Stark shift of nitroethylene at 50 kV/cm

Treat nitroethylene (SMILES C=C[N+](=O)[O-]), with the dihedral O–N–C–C near 0°, as a rigid rotor with principal axes a, b and c, ignoring nuclear spin and any torsion or inversion (whose tunnelling can average away a component of a real dipole). Its calculated dipole (B3LYP/def2-SVPD) is 3.9 D along the a axis and 1.24 D along the b axis. With no angular momentum about the field, a state is a function of the field's direction n = (x, y, z) in the frame (a, b, c). In GHz, with its rounded rotational constants, a coupling of 0.5034 per D·kV/cm and L = −i n×∇ on the unit sphere,

H = 11.9 L_x² + 4.67 L_y² + 3.35 L_z² − 98.2x − 31.2y.

Bound its lowest eigenvalue E, and how well 50 kV/cm orients the dipole. All claims are about this model, not about experiment.

Bounds, including derived ones and any figure marked "at least", are rounded outwards (lower ones down, upper ones up), and the field term's minimum is rounded down. Gaps and percentages come from the printed bounds.

The field term alone gives E ≥ −103.038. To use the kinetic energy, take Barta's bound E ≥ min Hψ/ψ with ψ = exp(k·n). The linear part of this local energy is (8.02k_x − 98.2)x + (15.25k_y − 31.2)y, when k_z = 0, and the rest is −11.9(n×k)_x² − 4.67(n×k)_y² − 3.35(n×k)_z². Cancelling the linear part, with k ≈ (12.2, 2.05, 0), proves E ≥ −750, worse than before. The better choice k = (2.9, 0.7, 0) has

Hψ/ψ ≈ −74.942x − 20.525y − 1.642x² + 13.601xy − 28.174y² − 45.106z².

Add 45.11(x² + y² + z² − 1), which is zero, and complete the squares:

43.47(x + 0.1564y − 0.862)² + 15.87(y − 0.2772)² + 0.0043z² − 78.631.

Done in exact fractions, this gives E ≥ −78.64.

From above, k = (3.4, 0.86, 0) has |⟨n⟩| = coth 2|k| − 1/(2|k|) = 0.857433, with |k| = 3.50708, and energy (0.857433/3.50708)(4.01·3.4² + 7.625·0.86² − 98.2·3.4 − 31.2·0.86). Hence E ≤ −75.47.

For a convergent ladder, keep the spherical harmonics up to J, and within the rest replace the field term by its minimum, about −103.038. That lowers H and leaves only shell J + 1 coupled; higher shells lie above 3.35(J + 2)(J + 3) − 103.038. At J = 0 the coupled levels solve E = −98.2²/[3(−95.0 − E)] − 31.2²/[3(−87.8 − E)], the rest of shell 1 lies at −86.5, and the bound is the least of all these.

J | lower | Ritz (upper) | gap/|E| | time
0 | −124 | 0 | 164% | 4 ms
1 | −111 | −55 | 74% | 4 ms
2 | −92 | −70 | 29% | 5 ms
3 | −77.8 | −74.7 | 4.1% | 5 ms
4 | −75.70 | −75.49 | 0.28% | 7 ms
5 | −75.5866 | −75.5768 | 0.013% | 10 ms
6 | −75.58250 | −75.58215 | 0.00046% | 10 ms
7 | −75.582380 | −75.582371 | 1.2×10⁻⁵% | 10 ms
8 | −75.582378 | −75.582376 | 2.6×10⁻⁶% | 20 ms

So the exponentials miss E by 4.0% from below and 0.15% from above, and the ladder passes them at J = 3 and J = 4. Second-order perturbation theory, −(98.2²/8.02 + 31.2²/15.25)/3 = −422, is too low by at least 340. Harmonic libration about the field, with quanta 26.27 and 33.15, gives half their sum less 103.038, or −73.33, too high by at least 2.2. Taken alone, the dipole along a gives [−72.217, −72.216] and the dipole along b gives [−13.624, −13.623]; their sum is too low by at least 10.

E is concave in the field, and its slope against the relative field is −√(98.2² + 31.2²)⟨cos⟩, for the angle between dipole and field. At 49.5 and 50.5 kV/cm it is at least −74.70121 and −76.4643, against at most −75.58237 midway. So (−74.70121 + 75.58237)/0.01 ≤ √(98.2² + 31.2²)⟨cos⟩ ≤ (−75.58237 + 76.4643)/0.01, and for nitroethylene ⟨cos⟩ lies in [0.85518, 0.85594]. The last Ritz state has ⟨n⟩ = (0.83, 0.213, 0), uncertified, for a dipole along (0.953, 0.303, 0). The next eigenvalue of this H, 8.02 above E without a field, lies in [−42.62646, −42.62645] by the last row's matrices, which is 32.9559 to 32.9560 above it.

Gaps and ratios use the printed bounds unless stated. Intermediate decimals and uncertified values are each rounded from full precision, but the libration estimate uses the printed ones. The comparisons with E use the table's best bounds, which are tighter than the worked exponentials'.